Sum-rule bounds on the π polarizability of OCHCHCHCHO

C₄H₄O₂ is the planar all-trans zigzag O–CH–CH–CH–CH–O, numbered 1 to 6 in that order. Its chain bonds lie in the yz plane at ±30° to +y, with the even atoms towards +z, and all its angles are 120°. Its bonds, and their symmetric copies, are O1–C2 = 1.21, C2–C3 = 1.48, C3–C4 = 1.35 and C–H = 1.09 Å. Ĥ is the Coulomb Hamiltonian of 6 π electrons (38 more are frozen) in 6 orbitals: π₁² π₂² π₃² of Hartree–Fock (RHF) in cc-pVDZ, and the 3 virtual π combinations closest to the STO-3G space. Its rounded integrals define a finite-basis problem, not the continuum one. Energies are in Eh, with totals counted from E(RHF) = −303.510 Eh. The Fock levels are π₁ −0.566 (22% each on O1 and O6), π₂ −0.544 (30% each on O1 and O6), π₃ −0.407 (37% each on C3 and C4), π₄ 0.114 (21% each on C3 and C4), π₅ 0.256 (31% each on C2 and C5) and π₆ 0.361 (28% each on C3 and C4). Percentages are uncertified weights of orbitals on atoms and, below, of vectors in excitations i → a of the RHF determinant (only the largest are listed).

ψ is the lowest of 92 ¹Ag states (in C₂h). An excited state n, at ω above it, has strength s = |⟨n|Y|ψ⟩|², where Y sums the electrons' coordinates. Bound α_yy = 2Σs/ω, and likewise α_zz, in atomic units, from the sums m_k = Σsωᵏ, which are expectation values in ψ, and a sharp floor under ω. Bounds are rounded outwards. Widths are taken from the printed bounds; other table entries, intermediate steps and diagnostics use unrounded values.

Y takes ψ into 83 excited ¹Bu states, as 75% π₃ → π₄, 9.4% π₂ → π₅ and 5.6% π₁ → π₄. The lowest (42% π₃ → π₄) has ω ≥ Δ = 0.364. Both ψ and Δ come from an untimed diagonalization, and are then verified. The sums are m₀ = 5.62589, m₁ = 2.27365, m₂ = 0.954177 and m₃ = 0.426295. Putting every ω at Δ gives Unsöld's α_yy ≤ 2m₀/Δ = 11.252/0.364 ≈ 31.0. The mean is a₁ = m₁/m₀ = 0.40414, so by convexity α_yy ≥ 11.252/0.40414 ≈ 27.84. With the variance b₁² = m₂/m₀ − a₁² ≈ 0.00628, the worst case is a 2×2 matrix with elements a₁, b₁ and a* that has one level at Δ. That needs a* = 0.364 + 0.00628/(0.40414 − 0.364) ≈ 0.520, so α_yy ≤ 11.252/(0.40414 − 0.00628/0.5203) ≈ 28.70. From m₃ the true element is a₂ ≈ 0.7480, and 11.252/(0.40414 − 0.00628/0.7480) > 28.431 is a lower bound again. In general the sums through m_2k fix k Lanczos steps, and α_yy = 2m₀/(a₁ − b₁²/(a₂ − b₂²/…)). As the derivatives of 1/ω alternate in sign, this is too low when cut off after a_k (Gauss), and too high when closed by the a* that puts a pole at Δ (Radau):
k | a_k | b_k | a* | α_yy ≥ | ≤ | width/middle
1 | 0.4041 | 0.07922 | 0.5203 | 27.84 | 28.70 | 3.0%
2 | 0.7480 | 0.2536 | 0.6464 | 28.431 | 28.525 | 0.33%
3 | 1.009 | 0.3051 | 0.6206 | 28.487 | 28.499 | 0.042%
4 | 1.212 | 0.4268 | 0.6717 | 28.4927 | 28.4945 | 0.0063%

The 4 steps take 0.4 ms. At k = 2, Gauss puts the rounded strengths 5.368 at 0.387 and 0.258 at 0.765, and Radau 3.844 at 0.364, 1.714 at 0.472 and 0.068 at 0.963. The uncertified spectrum's main lines are 1.60 at 0.365 (42% π₃ → π₄), 3.41 at 0.387 (49% π₃ → π₄) and 0.256 at 0.537 (46% π₃ → π₆). Radau's pole at Δ gives 74% of its bound, and the real level 31% of α_yy. The upper side has 33% of the unrounded slack. The oscillator strengths sum to 2m₁ = 4.55, against 6 active electrons.

Z takes ψ into 83 excited ¹Bu states, as 34% π₁ → π₆, 28% π₂ → π₅ and 15% π₃ → π₄. The lowest (42% π₃ → π₄) has ω ≥ Δ = 0.364. Here m₀ = 1.399, so α_zz ≤ 2.798/0.364 ≈ 7.69, and then:
k | a_k | b_k | a* | α_zz ≥ | ≤ | width/middle
1 | 0.5724 | 0.1242 | 0.4380 | 4.88 | 5.21 | 6.5%
2 | 0.6124 | 0.2598 | 0.7509 | 5.113 | 5.155 | 0.82%
3 | 0.9847 | 0.3150 | 0.7883 | 5.1436 | 5.1487 | 0.099%

By each table's last row, the difference α_yy − α_zz lies in [23.3440, 23.3509], and its sign is settled at k = 1. At a frequency ν < 0.364, 2/ω becomes 1/(ω − ν) + 1/(ω + ν). At k = 4, the ν² coefficient of α_yy lies in [189.88, 190.09], and α_yy(ν) in:
ν | k = 1 | k = 2 | k = 4
0.11 | [30.0, 31.4] | [30.88, 31.07] | [30.9978, 31.0032]
0.22 | [39.5, 43.7] | [41.76, 42.71] | [42.259, 42.323]
0.33 | [83.5, 144.4] | [102, 133] | [112.6, 119.8]

Changing C3–C4 from 1.35 Å, with new orbitals:
C3–C4 | Δ | m₀ | a₁ | b₁ | α_yy at k = 1 | at k = 4
1.20 Å | 0.406 | 5.223 | 0.4337 | 0.0748 | [24.08, 24.62] | [24.5229, 24.5239]
1.50 Å | 0.324 | 5.924 | 0.3841 | 0.0865 | [30.8, 32.3] | [31.8270, 31.8299]
1.60 Å | 0.300 | 6.052 | 0.3754 | 0.0909 | [32.2, 34.1] | [33.4603, 33.4644]

So α_yy rises at each step from 1.20 Å to 1.60 Å.